Bounds on ground-state correlations in the pair-hopping model on the chain at n = 1

Spin-½ electrons move on an infinite one-dimensional lattice. The bonds are j–(j+1). Each site has two bonds.

  H = Σ_bonds [−t T_ij − W P_ij],

with T_ij = Σ_σ (c†_iσ c_jσ + h.c.), q_i = n_i − 1 and P_ij = c†_i↑ c†_i↓ c_j↓ c_j↑ + h.c. Here t = 1 and W = 0.5. There is n = 1 electron per site, and e is the ground-state energy per site. What can be proved about ⟨S_0·S_1⟩ and ⟨q_0²⟩, with S_i the spin at i, and about other local means, in any ground state averaged over the translations and point symmetries of H?

Bounds and proved ranges are rounded outwards (lower ends down, upper ends up). Percentages and ratios come from the printed numbers.

Averaging also over spin rotations and the particle–hole symmetry changes none of the means bounded here. The state's expectation values (moments) have the given density, and obey four more kinds of constraint. Minimizing and maximizing a mean over all symmetric moments that do so is a semidefinite program, whose dual certifies the range.

Positivity: ⟨O†O⟩ ≥ 0 for every O on one bond, and for all linear combinations of the following. Operators are taken from windows: those of radius 0 to 9, counted in bonds, around the sites 0 1 2 3 4 5 hold 6, 8, 10, 12, …, 22 and 24 sites. The largest supplies c_i; b_i. That of radius 6 supplies S_i; {n_i, n_i²}; c_i c_i; c†_i c_j; c_i c_j; q_i c_j; S_i c_j; c†_i c_j c_j; S_i S_j. Here a pair i, j is a bond; b_iσ = (2n_i,−σ − 1)c_iσ. Adjoints and all spin components are included. Positivity is also imposed for all O on the sites 0 1 2 3. These involve 800 moments and give e ≥ −1.3974.

Energy: a ground state lies below every trial state. Uncorrelated sites, filled at random, have energy 0. A Hartree–Fock state with no appreciable local spins and about equal densities on all sites gives e ≤ −1.3745. Matrix-product states of bond dimension 16, 40 and 100 give e ≤ −1.3768, −1.3835 and −1.3847. So the moments' energy is held below −1.3847.

Stationarity: ⟨[H, O]⟩ = 0 for every number-conserving O. A search among O of low degree gave four independent equations with no new moments, raising the bound to −1.3970.

Stability: the state is a ground state of H − μN for some chemical potential μ, so ⟨O†[H − μN, O]⟩ ≥ 0. This is imposed for linear combinations of one-site operators from the window of radius 6. Particle–hole symmetry allows μ = 0, so they may add or remove particles. For Hermitian O it is the sum rule ⟨[O, [H, O]]⟩ ≥ 0:
  O = q_0 gives 2⟨T_01⟩ + 4⟨P_01⟩ ≥ 0;
  O = q_0² gives 2⟨T_01⟩ ≥ 0.

The table has the proved ranges as constraints are added, and then as some are weakened again.
constraints | ⟨S_0·S_1⟩ | ⟨q_0²⟩ | seconds
single bonds and energy | −0.6564 to −0.0202 | 0.124 to 0.945 | <0.1
positivity and energy | −0.1759 to −0.1103 | 0.493 to 0.635 | 8
+ stationarity | −0.1587 to −0.1294 | 0.516 to 0.588 | 8
+ stability | −0.1587 to −0.1294 | 0.516 to 0.588 | 8
all four, with the mean-field ceiling −1.3745 | −0.1640 to −0.1261 | 0.501 to 0.597 | 7
no energy ceiling | −0.1713 to −0.1160 | 0.494 to 0.633 | 7
no energy ceiling and no stability | −0.2827 to 0.2500 | 0.000 to 1.000 | 6
For ⟨S_0·S_1⟩, stationarity narrows the range by 55%. With no ceiling it is 1.9 times as wide, and there stability cuts 90% of the range. For ⟨q_0²⟩, stationarity narrows the range by 49%. With no ceiling it is 1.9 times as wide, and there stability cuts 86% of the range.

With all constraints, the proved ranges are these, beside uncertified values.
mean | bonds apart | proved range | best trial state | mean field
⟨q_0²⟩ | 0 | 0.516 to 0.588 | 0.546 | 0.500
⟨T_01⟩ | 1 | 1.238 to 1.271 | 1.262 | 1.273
⟨T_03⟩ | 3 | −0.442 to −0.348 | −0.414 | −0.424
⟨S_0·S_1⟩ | 1 | −0.1587 to −0.1294 | −0.1390 | −0.1520
⟨S_0·S_2⟩ | 2 | −0.030 to 0.020 | −0.001 | 0.000
⟨S_0·S_3⟩ | 3 | −0.084 to 0.039 | −0.015 | −0.017
⟨S_0·S_4⟩ | 4 | −0.081 to 0.080 | −0.001 | 0.000
⟨q_0 q_1⟩ | 1 | −0.272 to −0.189 | −0.223 | −0.203
⟨q_0 q_2⟩ | 2 | −0.043 to 0.048 | 0.001 | 0.000
⟨q_0 q_3⟩ | 3 | −0.155 to 0.102 | −0.025 | −0.023
⟨q_0 q_4⟩ | 4 | −0.153 to 0.146 | 0.0004 | 0.000
⟨P_01⟩ | 1 | 0.227 to 0.294 | 0.246 | 0.203
⟨P_02⟩ | 2 | −0.021 to 0.093 | 0.029 | 0.000
⟨P_03⟩ | 3 | −0.077 to 0.184 | 0.036 | 0.023

The sign of the spin correlation is antiferromagnetic for ⟨S_0·S_1⟩, and left open for ⟨S_0·S_2⟩, ⟨S_0·S_3⟩ and ⟨S_0·S_4⟩. The ranges exclude the mean-field value of ⟨q_0²⟩, ⟨T_01⟩ and ⟨P_01⟩. The energy itself is known to 0.89% of the 1.3847 gained over the uncorrelated sites: −1.3970 ≤ e ≤ −1.3847.